Closed-form bounds for a 16-site piece of the square lattice in the Hubbard model

The sites, with one orbital each, lie on a square grid:

 1   2   3
 4   5   6   7
     8       9  10
    11  12  13  14
        15  16

The 20 nearest-neighbour bonds are 1–2–3, 4–5–6–7, 9–10, 11–12–13–14, 15–16, 1–4, 2–5, 3–6, 5–8, 7–9, 8–11, 9–13, 10–14, 12–15 and 13–16. The Hamiltonian is H = −t Σ hᵢⱼ + U Σ nᵢ↑nᵢ↓, where hᵢⱼ = Σσ (c†ᵢσ cⱼσ + h.c.) hops along a bond. Here t = 1 and U = 4, so energies are in units of t.

We bracket E₀, the lowest energy of this finite lattice model with 16 electrons, from the bond graph and its spectrum. Working figures are rounded, while bounds come from interval arithmetic.

Bounds are rounded outwards (lower ones down, upper ones up), and working figures to the nearest. Gaps and percentages come from the printed bounds, and a percentage after “at least” is rounded down.

The graph is bipartite, with the eight sites 1, 3, 5, 7, 10, 11, 13 and 15 on one sublattice and eight on the other, so by Lieb's theorem the ground state has spin 0. Its adjacency matrix A has two zero eigenvalues, and the others are ±x, where y = x² solves y⁷ − 20y⁶ + 148y⁵ − 508y⁴ + 854y³ − 684y² + 227y − 24 = 0. So x = 2.6783, 2.4915, 1.7548, 1.2673, 1.1479, 0.6472 and 0.4444. Dropping the repulsion gives E₀ ≥ −2Σx ≥ −20.863.

Langer and Mattis's bound splits H − 16 by spin, into two copies of Tσ + Σsᵢ(nᵢσ − ½), where Tσ is one spin's hopping and sᵢ = 2nᵢ,−σ − 1 = ±1 is conserved. With s the diagonal matrix of those signs, each is at least −½tr√(A² + 1 − (As + sA)). Changing sign on one sublattice reverses only the last term, so by concavity it can be dropped:
E₀ ≥ 16 − tr√(A² + 1) ≈ 16 − 2(2.8589 + 2.6847 + 2.0197 + 1.6143 + 1.5224 + 1.1912 + 1.0943) − 2×1 = −11.9710, and the certified bound is E₀ ≥ −11.971.

Counting closed walks avoids the eigenvalues. From tr A² = 40, Jensen's inequality gives E₀ ≥ 16 − 16√(5/2 + 1) ≥ −13.934. The graph has 20 bonds, 34 two-bond paths, 56 three-bond paths, 12 three-armed stars, four 4-cycles, 13 tailed 4-cycles and one 6-cycle, so tr A⁴ = 2×20 + 4×34 + 8×4 = 208 and tr A⁶ = 2×20 + 12×34 + 6×56 + 12×12 + 48×4 + 12×13 + 12×1 = 1288. The Gauss rule with these moments of y = x² has nodes at the roots of 9y² − 64y + 43, 0.751 and 6.360, with weights 11.011 and 4.989. It can only overestimate √(y + 1), whose fourth derivative is negative, so E₀ ≥ −12.106, which recovers 93% of the 1.963 that Jensen lost.

For upper bounds, let the two spins fill the negative levels of −A with opposite staggered potentials ±Δ. At Δ = 1.5, with ω = √(x² + Δ²), each eigenvalue ±x contributes −x²/ω to the hopping energy and Δ/ω to the total staggered moment.

x | eigenvalues | ω | x²/ω | Δ/ω
2.6783 | 2 | 3.0697 | 2.3368 | 0.4886
2.4915 | 2 | 2.9082 | 2.1345 | 0.5158
1.7548 | 2 | 2.3085 | 1.3339 | 0.6498
1.2673 | 2 | 1.9637 | 0.8179 | 0.7639
1.1479 | 2 | 1.8888 | 0.6976 | 0.7942
0.6472 | 2 | 1.6337 | 0.2564 | 0.9182
0.4444 | 2 | 1.5644 | 0.1262 | 0.9588
0.0000 | 2 | 1.5000 | 0.0000 | 1.0000

The hopping energy is −15.4066, and the moment per site is m = 0.76116. Each site's double occupancy is (1 − mᵢ²)/4, and uneven moments only lower the total, so this spin-density wave's repulsion is at most 16(1 − m²) ≈ 6.7302, and E₀ ≤ −8.676. A self-consistent unrestricted determinant reaches −8.706, with |n↑ − n↓| = 0.81 (4, 10, 14, 15, 16), 0.80 (1, 3), 0.78 (7, 8), 0.77 (11), 0.75 (2), 0.72 (9, 12), 0.71 (6), 0.68 (13) and 0.67 (5) on the sites in brackets.

A product of singlets puts the two-electron ground state on 1–4, 2–5, 3–6, 7–9, 8–11, 10–14, 12–15 and 13–16 (2 − √8 = −0.8284 each). The other 12 bonds average to zero, so E₀ ≤ −6.627.

With the unrestricted determinant, −11.971 ≤ E₀ ≤ −8.706, a gap of 38% of that state's binding energy from separate sites. A matrix-product state of bond dimension 200 reaches −10.089, so at least 42% of that gap is on the upper side. Redoing the closed-form constructions at other U gives:

U | E₀ ≥ | ≤ spin-density wave | ≤ product of singlets | gap to the best of these
0.5 | −19.218 | −18.901 | −14.124 | 1.7%
1 | −17.774 | −16.970 | −12.492 | 4.7%
2 | −15.384 | −13.391 | −9.888 | 15%
8 | −8.046 | −4.802 | −3.777 | 68%
16 | −4.657 | −2.473 | −1.969 | 88%